The magnetization curve of the spin-½ Heisenberg ladder with columnar dimerization

Each cell n ∈ ℤ has spins aₙ, bₙ, cₙ and dₙ of length ½ (ħ = 1), and

H = H₀ − h Sᶻ_total, with H₀ = Σₙ [aₙ·cₙ + bₙ·dₙ + 0.5 (cₙ·aₙ₊₁ + dₙ·bₙ₊₁) + 2 (aₙ·bₙ + cₙ·dₙ)].

Bound M, the ground state's Sᶻ per cell, for h ≥ 0.

Bounds on energies, M and h are rounded outwards (lower ones down, upper ones up). Widths come from the printed bounds.

Let e(h) be the ground-state energy per cell. At h = 1.2, the translates of

K = a₂·c₂ + b₂·d₂ + 0.5 c₂·a₃ + 0.5 d₁·b₂ + 2 a₂·b₂ + 2 c₂·d₂ − 1.25 aᶻ₂ + 0.05 aᶻ₃ − 1.2 bᶻ₂ − 1.2 cᶻ₂ − 1.2 dᶻ₂

add up to H. The lowest sectors of K begin at −3.298 for total Sᶻ = −1 (15 states), −3.355 for 0 (20), −3.342 for 1 (15) and −2.590 for 2 (6). So e(1.2) ≥ −3.355.

Below, L ≤ e comes in the same way from clusters of up to ten spins, with the best added operator that cancels between translates. These are separate certificates, which are not printed, and L(1.2) = −3.2801 improves on the bound from K. A matrix-product state with ⟨H₀⟩ ≤ ε and magnetization m (both rounded safely) gives e ≤ U = ε − hm, rounded up. Reversing all spins shows that M ≥ 0 for h > 0. A ground state at h is a trial state at h′, so (h′ − h)M ≤ U(h) − L(h′), and the best h′ on each side gives the last column. A cluster certificate proves M = 2 for h > 3.501.

h | ε | m | U | L | proved M
0 | −3.27897 | 0 | −3.27897 | −3.27968 | within ±0.00095
0.3 | −3.27897 | 0 | −3.27897 | −3.2797 | 0 to 0.0013
0.6 | −3.27897 | 0 | −3.27897 | −3.27975 | 0 to 0.0019
0.9 | −3.27897 | 0 | −3.27897 | −3.27985 | 0 to 0.0038
1.2 | −3.2789 | 0 | −3.2789 | −3.2801 | 0 to 0.054
1.5 | −3.02 | 0.1759 | −3.2838 | −3.295 | 0.01 to 0.46
1.8 | −2.4384 | 0.5325 | −3.3969 | −3.42 | 0.33 to 0.75
2.1 | −1.9178 | 0.7992 | −3.5961 | −3.619 | 0.58 to 0.98
2.4 | −1.4815 | 1 | −3.8815 | −3.8897 | 0.87 to 1.03
2.7 | −1.4815 | 1 | −4.1815 | −4.1896 | 0.97 to 1.14
3 | −0.8177 | 1.2277 | −4.5008 | −4.523 | 1.03 to 1.44
3.3 | 0.1326 | 1.529 | −4.9131 | −4.931 | 1.30 to 1.79
3.6 | 1.75 | 2 | −5.45 | −5.45 | 2

The trial energy −3.27897 exceeds L(1.2) by at most 0.00113, so M ≤ 0.00113/(1.2 − h) below 1.2. For 0 < h ≤ 0.9, this keeps M within 0 to 0.0038. The trial state at h = 0 has, averaged over n, ⟨aₙ·cₙ⟩ = −0.244, ⟨bₙ·dₙ⟩ = −0.244, ⟨cₙ·aₙ₊₁⟩ = −0.099, ⟨dₙ·bₙ₊₁⟩ = −0.099, ⟨aₙ·bₙ⟩ = −0.673 and ⟨cₙ·dₙ⟩ = −0.673.

The trial energy −1.4815 − h exceeds L(2.1) by at most 0.0375 and L(2.7) by at most 0.0081, so 1 − 0.0375/(h − 2.1) ≤ M ≤ 1 + 0.0081/(2.7 − h) in between. For 2.475 ≤ h ≤ 2.625, this keeps M within 0.90 to 1.11, where 1 is 1/2 of saturation. The trial state at h = 2.4 has, averaged over n, ⟨aᶻₙ⟩ = 0.250, ⟨bᶻₙ⟩ = 0.250, ⟨cᶻₙ⟩ = 0.250, ⟨dᶻₙ⟩ = 0.250, ⟨aₙ·cₙ⟩ = −0.235, ⟨bₙ·dₙ⟩ = −0.235, ⟨cₙ·aₙ₊₁⟩ = −0.029, ⟨dₙ·bₙ₊₁⟩ = −0.029, ⟨aₙ·bₙ⟩ = −0.245 and ⟨cₙ·dₙ⟩ = −0.245.

At h = 0.6, the rows 0 and 1.2 give (−3.27968 + 3.27897)/0.6 ≤ M ≤ (−3.27897 + 3.2801)/0.6. That interval depends on the cluster (a run of sites in the order a₁, b₁, c₁, d₁, a₂, …) as follows.

best of up to three clusters of each length, by the sum of both L | L(0) | L(1.2) | M(0.6) | width, as a part of saturation | time
a₁…b₂ | −3.342 | −3.358 | 0 to 0.14 | 7.0% | 0.08 s
c₁…a₃ | −3.2887 | −3.296 | 0 to 0.029 | 1.5% | 0.1 s
a₁…d₂ | −3.287 | −3.29 | 0 to 0.019 | 0.95% | 0.3 s
a₁…a₃ | −3.2808 | −3.281 | 0 to 0.0034 | 0.17% | 1 s
first table (up to 10 spins) | −3.27968 | −3.2801 | 0 to 0.0019 | 0.095% | 6 s

The rounded table can't prove an exactly flat plateau, but it limits how wide one can be. A state of magnetization M has ⟨H₀⟩ ≥ L + hM for every row of the first table. To be a ground state it must lie at or below every trial energy, which is possible only between the fields listed here for chosen values of M.

M | ⟨H₀⟩ ≥ | lowest h | highest h
0 | −3.27968 | 0 | (−3.02 + 3.27968)/0.1759 ≤ 1.48
1 | −1.4896 | (−1.4896 + 1.9178)/(1 − 0.7992) ≥ 2.13 | (−0.8177 + 1.4896)/(1.2277 − 1) ≤ 2.96